Quantum bond vibrations in a C₂₆H₁₄⁺ skeleton with seven six-membered rings

In a Su–Schrieffer–Heeger model without Coulomb terms, 25 π electrons in all, each of spin ½, move on 26 carbon atoms, bonded along 1–2–3–4–5–6–7–8–9–10–1, 4–9, 5–17–16–15–14–6, 7–11–12–13–14, 13–23–22–21–15, 16–18–19–20–21, 20–26–25–24–22. The one-electron matrix h has −t on each of the 32 bonds, and each t is the coordinate of its own untruncated oscillator, with the potential (t − 1)²/κ and the quantum ω. In units of an unstrained bond's hopping, κ = 0.5 and ω = 0.2. Enclose the ground energy E, counted from the free oscillators' zero-point energy.

Bounds are rounded outwards (lower ones down, upper ones up), and both terms of a bond's energy are rounded so as to lower it. The tables' gaps come from the printed numbers.

At t = 1, det(x + h) = (x − 1)(x + 1)(x²⁴ − 31x²² + 415x²⁰ − 3162x¹⁸ + 15212x¹⁶ − 48445x¹⁴ + 104070x¹² − 150662x¹⁰ + 144097x⁸ − 87105x⁶ + 30556x⁴ − 5208x² + 256). The occupied Hückel levels are −2.646, −2.355, −2.054, −1.929, −1.653, −1.509, −1.292, −1.202, −1.101, −1.000, −0.795, −0.686, −0.279, the last singly, which before rounding give −36.722. A Lewis structure that doubles 1–10, 2–3, 4–9, 5–17, 6–14, 7–8, 11–12, 13–23, 15–16, 18–19, 20–26, 21–22, at t = 1.5, gives E ≤ −12·2.5 = −30.

At any geometry the electrons' energy is at least −tr|X| − μ, with X = h − μ, and tr|X| ≤ tr(A + XA⁻¹X)/2 for every matrix A > 0. That is quadratic in the t's, so H lies above a set of softened harmonic oscillators. For μ = 0 and a diagonal A, each atom adds −A/2. A bond gains −ct², with c the mean of 1/A on its two atoms, and its ground energy is −c/(1 − κc) + (ω/2)(√(1 − κc) − 1).
A = 2.1, as in McClelland's bound, gives E ≥ −26·1.05 − 32(0.625 + 0.0128) = −47.7096. Better, take A = 1.9 on the 14 atoms with two bonds and 2.3 on the twelve atoms with three bonds:
seven bonds of type 2–2: c = 10/19, 1 − κc = 14/19, energy −0.7143 − 0.0142
14 bonds of type 2–3: c = 210/437, 1 − κc = 332/437, energy −0.6326 − 0.0129
eleven bonds of type 3–3: c = 10/23, 1 − κc = 18/23, energy −0.5556 − 0.0116
So E ≥ −(14·1.9 + 12·2.3)/2 − 7·0.7285 − 14·0.6455 − 11·0.5672 = −47.4757.

From above, relaxing the bonds to t = 1 + κp, with p the bond order, moves the levels to −3.36, −3.01, −2.65, −2.49, −2.13, −1.96, −1.67, −1.55, −1.42, −1.28, −1.06, −0.93, −0.38, at an elastic cost of 5.369. From the unrounded levels, that determinant gives E ≤ −42.082, and mixing in states with one phonon and one electron–hole pair gives E ≤ −42.240 (30 ms). The tables give upper minus lower bound relative to the upper bound's gain over Hückel, here 5.518. The choice A = |X|, with μ at the Fermi level, makes the inequality exact at one geometry, but here μ lies on the half-filled level, so |X| is singular. The first two rows are worked above, and the last bound is a separate certificate with a full matrix A.
A | E ≥ | gap
a number | −47.7096 | 99%
by number of bonds | −47.4757 | 95%
optimized (20 ms) | −42.900 | 12%

The optimized A leaves frequencies of 0.67 to 0.88 times ω. Against the determinant it loses 0.818, 19% of that in the potential's minimum and 81% in zero-point energy, while the phonon admixture gains 0.158. Uncertified:
bonds | relaxed t | mean t in the lower bound
1–2, 3–4, 7–8, 13–23 | 1.30 | 1.30
1–10 | 1.36 | 1.35
2–3 | 1.35 | 1.34
4–5 | 1.22 | 1.22
4–9, 5–6 | 1.26 | 1.26
5–17 | 1.32 | 1.31
6–7, 7–11, 12–13, 16–18, 19–20, 21–22 | 1.25 | 1.25
6–14, 9–10, 22–24 | 1.27 | 1.27
8–9, 20–26 | 1.28 | 1.28
11–12, 18–19 | 1.38 | 1.38
13–14 | 1.25 | 1.24
14–15, 15–21, 20–21 | 1.27 | 1.26
15–16 | 1.26 | 1.25
16–17 | 1.29 | 1.29
22–23 | 1.29 | 1.28
24–25 | 1.34 | 1.33
25–26 | 1.33 | 1.33

one change | range of relaxed t | E ≥, optimized A | E ≤ | gap
ω = 0.03 | as above | −42.278 | −42.109 | 3.1%
ω = 0.3 | as above | −43.223 | −42.306 | 16%
ω = 0.5 | as above | −43.831 | −42.422 | 25%
ω = 1 | as above | −45.234 | −42.647 | 44%
κ = 0.1 | 1.04 to 1.07 | −38.028 | −37.831 | 18%
κ = 0.2 | 1.09 to 1.15 | −39.266 | −38.938 | 15%
κ = 0.3 | 1.13 to 1.23 | −40.487 | −40.041 | 13%
κ = 1.2 | 1.49 to 1.95 | −51.197 | −49.901 | 9.8%
κ = 1.5 | 1.60 to 2.21 | −54.724 | −53.178 | 9.4%